Bounds on the magnetization of the Kondo–Hubbard model on the chain at n = 3/4

Spin-½ electrons move on an infinite one-dimensional lattice. Each site i also has a localized spin ½, labelled i′. The bonds are j–(j+1). Each site has two bonds.

  H = −Σ_bonds t T_ij + Σ_sites [U d_i + J_K S_i·S_i′],

with T_ij = Σ_σ (c†_iσ c_jσ + h.c.), n_i = n_i↑ + n_i↓, d_i = n_i↑ n_i↓ and S_i the spin at i. Here t = 1, U = 4 and J_K = −8. There are n = 3/4 electrons per site. Let m be twice the total Sᶻ per site, and e(m) the lowest energy per site at that m. How large can m be in a ground state, with and without a field term −b m?

Bounds are rounded outwards (lower ones down, upper ones up), and the lines' intercepts down; a tiny safety margin can shift even round values. Percentages come from the printed numbers, and the percentage of saturation is rounded up.

Lower bounds come from Anderson's argument. In a symmetry-averaged state equivalent terms have equal means, so one cell of H − μ Σ n_i − 2bSᶻ has the same mean as any cluster operator h with the same total coefficient for each type of term. That mean is at least the lowest level of h over all particle numbers. The coefficients are optimized on the sites 0 1 2, and then on 0 1 2 3 4, there with T_ij and S_i·S_j allowed on further pairs, in 7 s a point. Upper bounds are from matrix-product states of bond dimension up to 56. The gap between the two is given relative to the energy 0.535 that the lowest trial state gains over uncorrelated sites, filled at random so as to minimize just the on-site terms. These have energy −1.500.

At m = 1/4, with sites numbered from 1 as listed, the coefficients on three sites, at μ = −0.98 and b = 0.02, round to
  h = −(T_12 + T_23)/2 − 3.02(S_1·S_1′ + S_3·S_3′)/2 − 4.98 S_2·S_2′ + 2.29(d_1 + d_3)/2 + 1.71 d_2 + 0.23(n_1 + n_3)/2 + 0.75 n_2 + 0.07(Sᶻ_1 + Sᶻ_3)/2 − 0.11 Sᶻ_2 − 0.09(Sᶻ_1′ + Sᶻ_3′)/2 + 0.05 Sᶻ_2′.
With 0, 1, 2, … electrons the lowest levels are about −0.07, −1.14, −1.438, −1.435, 0.12, 1.97, 5.89. The proved minimum gives e ≥ −1.4380 − 0.98 × 0.75 + 0.02 × 0.25 = −2.168. A separate certificate, not shown, has less rounded coefficients, and its own minimum over all particle numbers gives −2.167.

At m = 3/2, the coefficients on three sites, at μ = −0.58 and b = 0.17, round to
  h = −(T_12 + T_23)/2 − 3.89(S_1·S_1′ + S_3·S_3′)/2 − 4.11 S_2·S_2′ + 2.11(d_1 + d_3)/2 + 1.89 d_2 + 0.34(n_1 + n_3)/2 + 0.24 n_2 − 0.16(Sᶻ_1 + Sᶻ_3)/2 − 0.18 Sᶻ_2 − 0.15(Sᶻ_1′ + Sᶻ_3′)/2 − 0.19 Sᶻ_2′.
The levels are about −0.17, −1.54, −1.897, −1.896, −0.34, 1.46, 4.99. The proved minimum gives e ≥ −1.8968 − 0.58 × 0.75 + 0.17 × 1.5 ≥ −2.077.

The table's other lower bounds, including all those on 5 sites, come from separate certificates that are not shown. Unless stated otherwise, what follows uses the better lower bound in each row. Full polarization is m = 7/4. Each certificate holds at every m, as a line of slope b below e(m).
m | lower bound, 3 sites | lower bound, 5 sites | upper bound | gap | the better bound's line
0 | −2.169 | −2.077 | −2.035 | 7.9% | −2.077
1/4 | −2.167 | −2.077 | −2.035 | 7.9% | −2.078 + 0.002m
3/4 | −2.158 | −2.070 | −2.032 | 7.1% | −2.093 + 0.03m
1 | −2.144 | −2.061 | −2.024 | 6.9% | −2.108 + 0.047m
5/4 | −2.114 | −2.046 | −2.011 | 6.5% | −2.141 + 0.076m
3/2 | −2.077 | −2.017 | −1.987 | 5.6% | −2.257 + 0.16m
7/4 | −2.001 | −1.972 | −1.950 | 4.1% | –
At full polarization any large enough b will do, so no line is listed.

Without a field, no line may lie above a trial energy at the ground state's m. Here the state with m = 0 reaches −2.035, so m ≤ (−2.035 + 2.257)/0.16 ≤ 1.39. That is 80% of saturation at most. By convexity and spin reversal e(0) is the minimum, so full polarization costs at least −1.972 + 2.035 = 0.063 and at most −1.950 + 2.077 = 0.127 per site. To beat the state with m = 5/4, saturation needs b ≥ (−1.972 + 2.011)/0.5 ≥ 0.078.

In a field, m minimizes e − bm. A line a + sm and a trial value Φ of e − bm then require a + (s − b)m ≤ Φ.
  At b = 0.04 the state with m = 1 reaches −2.064, so m ≤ (−2.064 + 2.257)/(0.16 − 0.04) ≤ 1.61.
  At b = 0.06 the state with m = 5/4 reaches −2.086, so m ≥ (−2.086 + 2.077)/(0 − 0.06) ≥ 0.15 and m ≤ (−2.086 + 2.257)/(0.16 − 0.06) ≤ 1.71.
  At b = 0.1 the state with m = 3/2 reaches −2.137, so m ≥ (−2.137 + 2.093)/(0.03 − 0.1) ≥ 0.62.
  At b = 0.12 the state with m = 3/2 reaches −2.167, so m ≥ (−2.167 + 2.093)/(0.03 − 0.12) ≥ 0.82.

Convexity also brackets the field that holds a given m between chords (lower limits under 0.01 are left out):
  m = 1/4: b ≤ (−2.011 + 2.077) ≤ 0.07
  m = 3/4: b ≤ (−1.987 + 2.070)/0.75 ≤ 0.12
  m = 1: b ≤ (−1.987 + 2.061)/0.5 ≤ 0.15
  m = 5/4: b ≤ (−1.950 + 2.046)/0.5 ≤ 0.20
  m = 3/2: b ≥ (−2.017 + 2.032)/0.75 ≥ 0.02 and b ≤ (−1.950 + 2.017)/0.25 ≤ 0.27